XY chain of four spins with a mode that stretches one bond and shortens another

With Pauli matrices X, Y, Z, and no cut-off on the quanta, whose energy is the unit,
H = h + a†a + gV(a + a†), g = 0.3,
h = 0.5(Z₁ + Z₂ + Z₃ + Z₄) + 0.5(X₁X₂ + Y₁Y₂ + X₂X₃ + Y₂Y₃ + X₃X₄ + Y₃Y₄),
V = X₁X₂ + Y₁Y₂ − X₂X₃ − Y₂Y₃.
Enclose the lowest energy E.

Bounds are rounded outwards (lower ones down, upper ones up). Gaps come from the printed numbers.

h has the lowest level −2.618. With |A|² = A†A, dropping |a + gV|² leaves h − 0.09V² ≥ −2.950, where
V² = 4 − 2(Z₁Z₂ + X₁X₃ + Y₁Y₃ + Z₂Z₃).
The bound ignores the commutators
C = [h, V] = −2i(X₁Z₂Y₃ − Y₁Z₂X₃) + i(X₂Z₃Y₄ − Y₂Z₃X₄),
D = [V, C] = −4(X₁X₂ + Y₁Y₂ + X₂X₃ + Y₂Y₃) − 2(X₃X₄ + Y₃Y₄) + 2(X₁Z₂Z₃X₄ + Y₁Z₂Z₃Y₄),
C†C = 10 − 8Z₁Z₃ − 2Z₂Z₄ + 4(X₁X₂X₃X₄ + X₁Y₂X₃Y₄ + Y₁X₂Y₃X₄ + Y₁Y₂Y₃Y₄).

Eigenstates have ⟨[H, Va]⟩ = ⟨(C − V)a − gV²⟩ = 0. Adding cg times this and its adjoint turns the square into |a + g(1 − c)V − gcC|², and leaves h − g²[(1 + c²)V² − c(1 − c)D + c²C†C]. Its lowest level, a lower bound on E for any c, is at least −2.877 at c = 0.1, −2.857 at 0.15, −2.847 at 0.2, −2.848 at 0.25 and −2.859 at 0.3 (near the best of eleven values tried, 10 ms in all). For c = 0.2 the operator is
h − 0.0936V² + 0.0144D − 0.0036C†C = −0.4104 + 0.5(Z₁ + Z₂ + Z₃ + Z₄) + 0.4424(X₁X₂ + Y₁Y₂ + X₂X₃ + Y₂Y₃) + 0.1872(Z₁Z₂ + X₁X₃ + Y₁Y₃ + Z₂Z₃) + 0.0288Z₁Z₃ + 0.0072Z₂Z₄ + 0.4712(X₃X₄ + Y₃Y₄) − 0.0144(X₁X₂X₃X₄ + X₁Y₂X₃Y₄ + Y₁X₂Y₃X₄ + Y₁Y₂Y₃Y₄) + 0.0288(X₁Z₂Z₃X₄ + Y₁Z₂Z₃Y₄).

The adiabatic bound works with the coordinate q = (a + a†)/2 instead. The zero-point energy of an oscillator of frequency κ gives a†a ≥ (1 − κ²)q² − (1 − κ)/2, and what is left can be minimized at each q. The lowest level of h + 0.6qV is concave in q, so it lies above its chords, and its slope is at most 1.74 in size. At q = −1.2, −1, …, 1.2 it is at least −3.669, −3.424, −3.201, −3.005, −2.839, −2.708, −2.619, −2.582, −2.621, −2.754, −2.961, −3.212, −3.487. With κ = 0.55 the worst piece is −2.417 + 0.98q + 0.6975q² − 0.225, at q ≈ −0.703, so E ≥ −2.987. A finer and wider grid gives −2.983 at κ = 0.55, and a coherent state at q = −0.35 gives E ≤ −2.680.

Ritz gives −2.741 with 1 quantum, −2.7699 with 2 and −2.77670 with 4. From below, E ≥ x if every 16×16 pivot Fₙ = h + n − x − (n + 1)g²VFₙ₊₁⁻¹V is positive, where a completed square shows Fₙ ≥ n/2 for large n. With that and Ritz at 16 quanta, E is in [−2.7768456, −2.7768455] (50 ms). Relative to the shift from h's level (≈ 0.159) the gaps are 109% (square), 44% (commutator) and 130% (adiabatic).

uncertified means | h | V² | D | C†C
lowest level at c = 0 | −2.56 | 4.28 | 10.53 | 8.93
at c = 0.2 | −2.56 | 4.28 | 10.45 | 8.90
Ritz state, with ⟨a†a⟩ ≈ 0.14 | −2.51 | 4.06 | 9.75 | 9.87

As g varies, with the lower bounds on the left:
g | square | commutator (c) | adiabatic (κ) | E | coherent state
0.075 | −2.636 | −2.630 (0.2) | −2.670 (0.94) | [−2.626, −2.625] | −2.619
0.15 | −2.692 | −2.667 (0.2) | −2.744 (0.85) | [−2.651, −2.650] | −2.626
0.225 | −2.792 | −2.735 (0.2) | −2.844 (0.7) | [−2.698, −2.697] | −2.641
0.3 | −2.950 | −2.847 (0.2) | −2.983 (0.55) | [−2.777, −2.776] | −2.680
0.45 | −3.509 | −3.302 (0.2) | −3.518 (0.2) | [−3.164, −3.163] | −3.070
0.6 | −4.487 | −4.255 (0.15) | −4.595 (0.1) | [−4.146, −4.145] | −4.118